A band-filling lower bound for the attractive Hubbard model on the face-centred cubic lattice at n = 5/4

Spin-½ electrons move on an infinite three-dimensional lattice. The bond vectors, in the lattice basis, are (1,0,0), (0,1,0), (0,0,1), (1,0,−1), (1,−1,0), (0,1,−1). Each site has twelve bonds.

  H = −Σ_bonds t T_ij + Σ_sites U d_i,

with T_ij = Σ_σ (c†_iσ c_jσ + h.c.), n_i = n_i↑ + n_i↓ and d_i = n_i↑ n_i↓. Here t = 1 and U = −2. There are n = 5/4 electrons per site, and e is the ground-state energy per site. How well does Pauli's principle for the Hubbard operators bound e?

Bounds are rounded outwards (lower ones down, upper ones up). Gaps and percentages come from the printed numbers.

All sites are equivalent, so a ground state averaged over lattice symmetries and spin rotations has ⟨n_iσ⟩ = 5/8. Split c_σ into ξ_σ = c_σ(1 − n_−σ) and η_σ = c_σ n_−σ. Their mean anticommutators are 3/8 and 5/8, with no cross term. On a site Σ_σ η†η = 2d and ξ†η = 0, so for any μ and λ, H − μN is a quadratic form in (ξ, η). Each level ε of the hopping matrix gives it the block [[ε − μ, ε − λ], [ε − λ, ε − μ − 1]]. Since 0 ≤ A†A ≤ {A, A†} for any sum A of these operators, the matching block of occupations lies between 0 and diag(3/8, 5/8). Its least energy f is the sum of the negative eigenvalues of that diagonal matrix times the form's block. They solve E² − τE + D = 0, with τ the product's trace and D its determinant. With both spins,
  e ≥ 1.25μ + 2 avg f(ε),
where avg is the mean over the levels.

The band is ε = −2 cos k₁ − 2 cos k₂ − 2 cos k₃ − 2 cos(k₁ − k₃) − 2 cos(k₁ − k₂) − 2 cos(k₂ − k₃). Let w sum the products of t over the walks of j steps from the origin to each site. By j:
    1: 1 on (−1,0,0), (−1,0,1), (−1,1,0), (0,−1,0), (0,−1,1), (0,0,−1), (0,0,1), (0,1,−1), (0,1,0), (1,−1,0), (1,0,−1), (1,0,0). Σw² = 12.
    2: 12 on (0,0,0); 4 on 18 sites; 2 on 24 sites; 1 on 12 sites. Σw² = 540.
    3: 48 on (0,0,0); 45 on 12 sites; 24 on 6 sites; 18 on 24 sites; 12 on 12 sites; 9 on 24 sites; 6 on 8 sites; 3 on 48 sites; 1 on 12 sites. Σw² = 42240.
    4: 540 on (0,0,0); 360 on 12 sites; 288 on 6 sites; 204 on 24 sites; 148 on 12 sites; 96 on 24 sites; 72 on 8 sites; 52 on 48 sites; 36 on 6 sites; 24 on 36 sites; 16 on 24 sites; 12 on 24 sites; 6 on 24 sites; 4 on 48 sites; 1 on 12 sites. Σw² = 4038300.
    5: 4320 on (0,0,0); 3520 on 12 sites; 2640 on 6 sites; 2080 on 24 sites; 1600 on 12 sites; 1240 on 24 sites; 960 on 8 sites; 710 on 48 sites; 480 on 6 sites; 405 on 12 sites; 370 on 24 sites; 280 on 24 sites; 220 on 24 sites; 160 on 24 sites; 115 on 48 sites; 100 on 24 sites; 50 on 48 sites; 40 on 12 sites; 30 on 24 sites; 25 on 24 sites; 20 on 24 sites; 10 on 48 sites; 5 on 48 sites; 1 on 12 sites. Σw² = 423550512.
The moment M_j = avg ε^j is (−1)^j w at the start, and M_2j = Σw². These and longer walks give M_1 = 0, M_2 = 12, M_3 = −48, M_4 = 540, M_5 = −4320, M_6 = 42240, M_7 = −403200 and M_8 = 4038300.

A site's |t| add up to 12, so x = ε/12 lies in [−1, 1], and any polynomial p(x) ≤ f there gives a bound. It suffices that p ≤ 0, p ≤ τ and p² − τp + D ≥ 0, which exact root isolation confirms. The mean of x^j is M_j/12^j.
  μ = 0.3, λ = 0.8: τ = ε − 0.925, D = −15/256, p = −9.954x² + 7.535x − 1.443, and 0.375 + 2(−1.443 − 9.954 × 1/12) gives e ≥ −4.1700.
  μ = 1.3, λ = 1.8: τ = ε − 1.925, D = −15/256, p = −14.678x⁴ − 21.034x³ − 8.547x² + 11.247x − 1.968, and 1.625 + 2(−1.968 − 8.547 × 1/12 − 21.034 × (−1/36) − 14.678 × 5/192) gives e ≥ −3.3315.
  μ = 1.6, λ = 2.1: τ = ε − 2.225, D = −15/256, p = −18.036x⁶ − 47.971x⁵ − 46.953x⁴ − 20.363x³ − 3.632x² + 11.803x − 2.252, and 2 + 2(−2.252 − 3.632 × 1/12 − 20.363 × (−1/36) − 46.953 × 5/192 − 47.971 × (−5/288) − 18.036 × 55/3888) gives e ≥ −3.2682.
For the last, with each entry rounded from its exact value:
ε | τ | D | roots | f | p
−12 | −14.225 | −0.059 | −14.229, 0.004 | −14.229 | −14.342
−9 | −11.225 | −0.059 | −11.230, 0.005 | −11.230 | −11.239
−6 | −8.225 | −0.059 | −8.232, 0.007 | −8.232 | −8.233
−3 | −5.225 | −0.059 | −5.236, 0.011 | −5.236 | −5.253
0 | −2.225 | −0.059 | −2.251, 0.026 | −2.251 | −2.252
3 | 0.775 | −0.059 | −0.069, 0.844 | −0.069 | −0.081
6 | 3.775 | −0.059 | −0.015, 3.790 | −0.015 | −4.519
9 | 6.775 | −0.059 | −0.009, 6.784 | −0.009 | −33.483
12 | 9.775 | −0.059 | −0.006, 9.781 | −0.006 | −127.404

Upper bounds come from trial states. Uncorrelated sites, filled at random so as to minimize just the on-site terms, have energy −1.25. A BCS state (on-site pair amplitudes up to 0.07) gives e ≤ −3.0502. Separate rods holding 13/24 of the bonds, in matrix-product states of bond dimension 50, give e ≤ −2.4454. A gap is the distance from a lower bound to −3.0502, relative to the energy −1.25 + 3.0502 = 1.8002 gained over the uncorrelated sites.

Higher degrees use longer walks:
highest degree allowed | μ | λ | lower bound | gap | seconds
2 | 0.3 | 0.8 | −4.1700 | 62% | 0.2
4 | 1.3 | 1.8 | −3.3315 | 16% | 0.2
6 | 1.6 | 2.1 | −3.2682 | 12% | 0.2
8 | 1.56 | 2.04 | −3.2569 | 11% | 0.3
12 | 1.27 | 1.75 | −3.2069 | 8.7% | 0.5
16 | 1.22 | 1.69 | −3.1807 | 7.2% | 0.6
24 | 1.23 | 1.7 | −3.1639 | 6.3% | 2

Bounding the two parts of H separately gives −2.3051 for the free band (at degree 24) and −1.25 for the on-site term, or −3.5551 together, a gap of 28%. The table's last row closes 77% of that. With λ = μ, so that no multiple of ξ†η = 0 is added to H − μ Σ c†c, degree 24 gives −3.3170 in place of −3.1639.

Anderson's bound instead spreads one cell of H − μN over equivalent terms of an operator h on the sites 011 012 021 101 110 111, numbered from 1, and takes its lowest level over all particle numbers. Sites are named by position, so 100 is the site at (1,0,0). The best weights, at μ = 2.64, round to
  h = −4.05(T_12 + T_13 + T_14 + T_15 + T_26 + T_36 + T_46 + T_56)/8 − 1.02 T_16 − 0.93(T_23 + T_45)/2 − 1.28(d_1 + d_6)/2 − 0.72(d_2 + d_3 + d_4 + d_5)/4 − 1.23(n_1 + n_6)/2 − 1.41(n_2 + n_3 + n_4 + n_5)/4.
With 0, 1, 2, … electrons the lowest levels are about 0.00, −2.72, −5.58, −6.41, −7.295, −7.24, −7.301, −7.25, −7.302, −7.24, −7.298, −7.21, −7.280. The proved minimum gives e ≥ −7.3022 + 2.64 × 1.25 = −4.0022. A separate certificate, not shown, has less rounded coefficients, and its own minimum over all particle numbers gives −4.0017.
Below, U varies, and new upper bounds are from mean-field states.
U | separate parts | degree 24 | cluster | upper bound
−0.5 | −2.6176 | −2.5057 | −3.2485 | −2.4622
−1 | −2.9301 | −2.7157 | −3.4982 | −2.6575
−2 | −3.5551 | −3.1639 | −4.0017 | −3.0502
−4 | −4.8051 | −4.1432 | −5.0241 | −3.9105
−8 | −7.3051 | −6.2876 | −7.1288 | −5.9636
The cluster never beats the degree-24 bound here.

Result: −3.1639 ≤ e ≤ −3.0502, a gap of 6.3%. The lower bound comes from band filling at degree 24, by a separate certificate that is not shown.